A donor with three different masses

The masses along x, y and z are 1, 1.25 and 4. In effective atomic units H = ½p_x² + 0.4p_y² + 0.125p_z² − 1/r. Enclose E, the second level with even parity under x → −x, even parity under y → −y and even parity under z → −z, in the 3D continuum.

Bounds are rounded outwards (lower ones down, upper ones up), and each ε up to which W ≥ 0 is proved is rounded down. Gaps and percentages come from the printed numbers.

Lowering every inverse mass to 0.25 leaves a Coulomb level with n = 2, so E ≥ −1/(2·0.25·2²) ≥ −0.5000.

To prove E ≥ ε, show that H − ε has at most one negative eigenvalue. For a share t of the kinetic energy, write H − ε = [t(p² + λ²)/2 − 1/r] + W. The bracket is diagonal in the Sturmians, which are Coulomb functions with the common exponent λ and ⟨1/r⟩ = 1. Its entries are tλn − 1, with n = radial nodes + ℓ + 1, so only the first few are negative. W is a sum of squares ‖Xψ‖². Projecting each Xψ on a few Sturmians can only lower it, and leaves a finite matrix (Bazley–Fox).

Take t = 0.25, λ = 1.6 and ε = −0.3201, so that W = 0.375p_x² + 0.275p_y² + 0.0001. Drop the last term, which is positive. Let c₁ to c₈ be ψ's coefficients on (nℓ, abs(m)) = (1s, 0), (2s, 0), (3s, 0), (3d, 2), (3d, 0), (4s, 0), (4d, 2), (4d, 0). The bracket is nonnegative on all others, and on these it gives
  −0.6c₁² − 0.2c₂² + 0.2c₃² + 0.2c₄² + 0.2c₅² + 0.6c₆² + 0.6c₇² + 0.6c₈².
Projected on n ≤ 3, the term in p_x² adds
  0.1800(c₁ + (√2/3)c₂ − (√3/3)c₃ − √2 c₄ + (√6/3)c₅ − (1/3)c₆ − (√3/3)c₇ + (1/3)c₈)²
  + 0.2000(c₂ − (√2/2)c₆ − (√6/2)c₇ + (√2/2)c₈)².
The term in p_y² adds
  0.1320(c₁ + (√2/3)c₂ − (√3/3)c₃ + √2 c₄ + (√6/3)c₅ − (1/3)c₆ + (√3/3)c₇ + (1/3)c₈)²
  + 0.1467(c₂ − (√2/2)c₆ + (√6/2)c₇ + (√2/2)c₈)².
The sum has the diagonal −0.288, 0.216, 0.304, 0.824, 0.408, 0.808, 1.22, 0.808. Eliminating c₈ down to c₁ gives the pivots 0.808, 1.22, 0.753, 0.394, 0.765, 0.249, 0.029, −0.525. With only one negative pivot, E ≥ −0.3201.

Now every square is projected on n ≤ N + 1 and ℓ ≤ max ℓ + 1. The upper bound is Rayleigh–Ritz's on n ≤ N, with its own λ, and both are checked in interval arithmetic.
N | max ℓ | functions | λ | t | lower | upper | gap/binding | seconds, given λ
2 | 1 | 2 | 1.6 | 0.24 | −0.314 | −0.182 | 0.60 | 0.04
3 | 2 | 5 | 1.5 | 0.25 | −0.287 | −0.195 | 0.42 | 0.05
5 | 4 | 14 | 1.5 | 0.21 | −0.243 | −0.2154 | 0.12 | 0.05
7 | 6 | 30 | 1.5 | 0.2 | −0.2279 | −0.2198 | 0.037 | 0.05
10 | 9 | 70 | 1.5 | 0.19 | −0.2233 | −0.22078 | 0.011 | 0.06
14 | 10 | 154 | 2.5 | 0.07 | −0.22165 | −0.220917 | 0.0033 | 0.1
20 | 12 | 336 | 3 | 0.049 | −0.22115 | −0.220940 | 9.5e-4 | 0.3
28 | 15 | 672 | 4 | 0.027 | −0.221007 | −0.220944 | 2.9e-4 | 1
The binding energy obeys 0.220944 ≤ −E ≤ 0.221007, and relative gaps use its lower end. The earlier lower bounds fall short of the best upper one by 126% (heaviest mass) and 45% (the worked projection).

At N = 14 and ε = −0.22165, W = 0.465p_x² + 0.365p_y² + 0.09p_z² + 0.0029. Without the term in p_x², the bound is −0.57; without p_y², the bound is −0.53; without p_z², the bound is −0.38.

Keeping only the lowest angular momenta, at N = 14 and the same λ, with t searched afresh:
max ℓ | its weight in ψ at N = 28 (uncertified) | lower | upper
0 | 0.9084 | −0.35 | −0.182
2 | 0.0799 | −0.236 | −0.2136
4 | 0.0105 | −0.2229 | −0.2199
6 | 0.0011 | −0.22175 | −0.22080
8 | 1.0e-4 | −0.22165 | −0.220907

At N = 14 and λ = 2.5, a small t leaves more Sturmians with tλn < 1, and a large t makes W ≥ 0 fail sooner:
t | 1/(tλ) | W ≥ 0 is proved up to ε = | lower
0.007 | 57.1 | −0.0219 | none found
0.02 | 20.0 | −0.0625 | none found
0.04 | 10.0 | −0.1250 | −0.2299
0.07 | 5.71 | −0.2188 | −0.22165
0.14 | 2.86 | −0.4375 | −0.438

The best Ritz function's moments (uncertified) are ⟨1/r⟩ ≈ 0.442, ⟨x²⟩ ≈ 4.76, ⟨y²⟩ ≈ 4.30, ⟨z²⟩ ≈ 4.01, ⟨p_x²⟩ ≈ 0.138, ⟨p_y²⟩ ≈ 0.166 and ⟨p_z²⟩ ≈ 0.685.

Other levels, bounded the same way:
sector | level | lower | upper | level − E ≥ | ≤
even in x, even in y, odd in z | 1 | −0.27949 | −0.27947 | −0.05855 | −0.05846
even in x, odd in y, even in z | 1 | −0.18100 | −0.18099 | 0.03994 | 0.04002
even in x, odd in y, odd in z | 1 | −0.10315 | −0.10314 | 0.11779 | 0.11787
even in x, even in y, even in z | 1 | −0.81300 | −0.81290 | −0.59206 | −0.59189

Varying the mass along z:
mass along z | binding at least | at most
1.2 | 0.14316 | 0.14319
2.8 | 0.19292 | 0.19305
4 | 0.22094 | 0.22101
5.6 | 0.25209 | 0.25222